A particle in a wavy disc with the harmonics 2, 3 and 5

A hard wall follows (0.8ρ cos t, ρ sin t), with ρ = 1 − 0.15 cos 2t + 0.05 cos 3t − 0.05 cos 5t. Bound the lowest eigenvalue λ of the continuum −∇² inside.

Bounds, including those on the sums u and v, are rounded outwards (lower ones down, upper ones up). Percentages come from the printed bounds.

The area is 0.811π, so Faber–Krahn gives λ ≥ 7.130. In polar coordinates, these two sums solve −∇²ψ = k²ψ exactly, for k = 2.79 and 2.94:

u = J₀(2.79r) + 0.05 J₁(2.79r) cos θ − 0.74 J₂(2.79r) cos 2θ + 0.09 J₃(2.79r) cos 3θ − 0.08 J₄(2.79r) cos 4θ − 2.4 J₅(2.79r) cos 5θ
v = J₀(2.94r) + 0.05 J₁(2.94r) cos θ − 0.7 J₂(2.94r) cos 2θ + 0.04 J₃(2.94r) cos 3θ − 0.24 J₄(2.94r) cos 4θ − 1.4 J₅(2.94r) cos 5θ

Along the part of the wall that symmetry doesn't repeat, with each term rounded to three decimals and left out if that gives zero:

t | r, θ | u on the wall | v on the wall
0° | 0.680, 0.0° | 0.283 + 0.029 − 0.244 + 0.010 − 0.002 − 0.013 = 0.063 | 0.224 + 0.029 − 0.247 + 0.005 − 0.008 − 0.010 = −0.007
15° | 0.727, 18.5° | 0.207 + 0.027 − 0.212 + 0.007 − 0.001 + 0.001 = 0.029 | 0.145 + 0.027 − 0.214 + 0.003 − 0.003 + 0.001 = −0.041
30° | 0.827, 35.8° | 0.051 + 0.022 − 0.097 − 0.005 + 0.004 + 0.033 = 0.008 | −0.014 + 0.021 − 0.096 − 0.002 + 0.013 + 0.024 = −0.054
45° | 0.906, 51.3° | −0.061 + 0.015 + 0.073 − 0.018 + 0.006 + 0.011 = 0.026 | −0.126 + 0.014 + 0.072 − 0.009 + 0.020 + 0.008 = −0.021
60° | 0.954, 65.2° | −0.125 + 0.010 + 0.223 − 0.021 + 0.001 − 0.051 = 0.037 | −0.187 + 0.009 + 0.217 − 0.011 + 0.004 − 0.038 = −0.006
75° | 1.034, 77.9° | −0.218 + 0.004 + 0.326 − 0.015 − 0.006 − 0.076 = 0.015 | −0.273 + 0.003 + 0.311 − 0.007 − 0.022 − 0.055 = −0.043
90° | 1.150, 90.0° | −0.322 + 0.358 − 0.013 = 0.023 | −0.361 + 0.330 − 0.045 = −0.076
105° | 1.199, 102.1° | −0.354 − 0.002 + 0.320 + 0.019 − 0.010 + 0.140 = 0.113 | −0.383 − 0.001 + 0.291 + 0.009 − 0.033 + 0.101 = −0.016
120° | 1.097, 114.8° | −0.280 − 0.007 + 0.233 + 0.028 + 0.002 + 0.093 = 0.069 | −0.327 − 0.005 + 0.219 + 0.013 + 0.006 + 0.067 = −0.027
135° | 0.906, 128.7° | −0.061 − 0.015 + 0.073 + 0.018 + 0.006 − 0.011 = 0.010 | −0.126 − 0.014 + 0.072 + 0.009 + 0.020 − 0.008 = −0.047
150° | 0.753, 144.2° | 0.166 − 0.023 − 0.087 + 0.004 + 0.003 − 0.021 = 0.042 | 0.102 − 0.022 − 0.088 + 0.002 + 0.009 − 0.016 = −0.013
165° | 0.691, 161.5° | 0.266 − 0.028 − 0.199 − 0.006 − 0.001 − 0.001 = 0.031 | 0.206 − 0.027 − 0.201 − 0.003 − 0.002 = −0.027
180° | 0.680, 180.0° | 0.283 − 0.029 − 0.244 − 0.010 − 0.002 + 0.013 = 0.011 | 0.224 − 0.029 − 0.247 − 0.005 − 0.008 + 0.010 = −0.055

A fine grid with a bound on the second derivative proves u ≥ 0.0041 and v ≤ −0.0048 on the whole wall. As v(0) = 1, a nodal domain of v lies inside, so λ ≤ 2.94² = 8.6436. If u were negative somewhere inside, that nodal domain would have the level 2.79², and so by Faber–Krahn an area of at least 0.7429π. For r ≤ 0.3, |Jₘ(x)| ≤ (x/2)ᵐ/m! gives u ≥ J₀(0.837) − 0.088 > 0. The remaining area 0.721π is too small. So u is positive, and by Barta λ ≥ 2.79² = 7.7841. Linear programs for the coefficients, which must leave a margin for the gaps in the grid, give:

highest order | lower | upper | gap/upper | time
0 | 4.0 | 12.6 | 68% | 0.2 s
1 | 4.3 | 12.6 | 66% | 0.5 s
2 | 7.43 | 8.95 | 17% | 0.4 s
4 | 7.54 | 8.79 | 14% | 0.6 s
7 | 8.06 | 8.34 | 3.4% | 0.8 s
11 | 8.159 | 8.236 | 0.93% | 1.2 s
17 | 8.180 | 8.216 | 0.44% | 1.8 s

The best lower bound, 8.180, beats Faber–Krahn by 15%.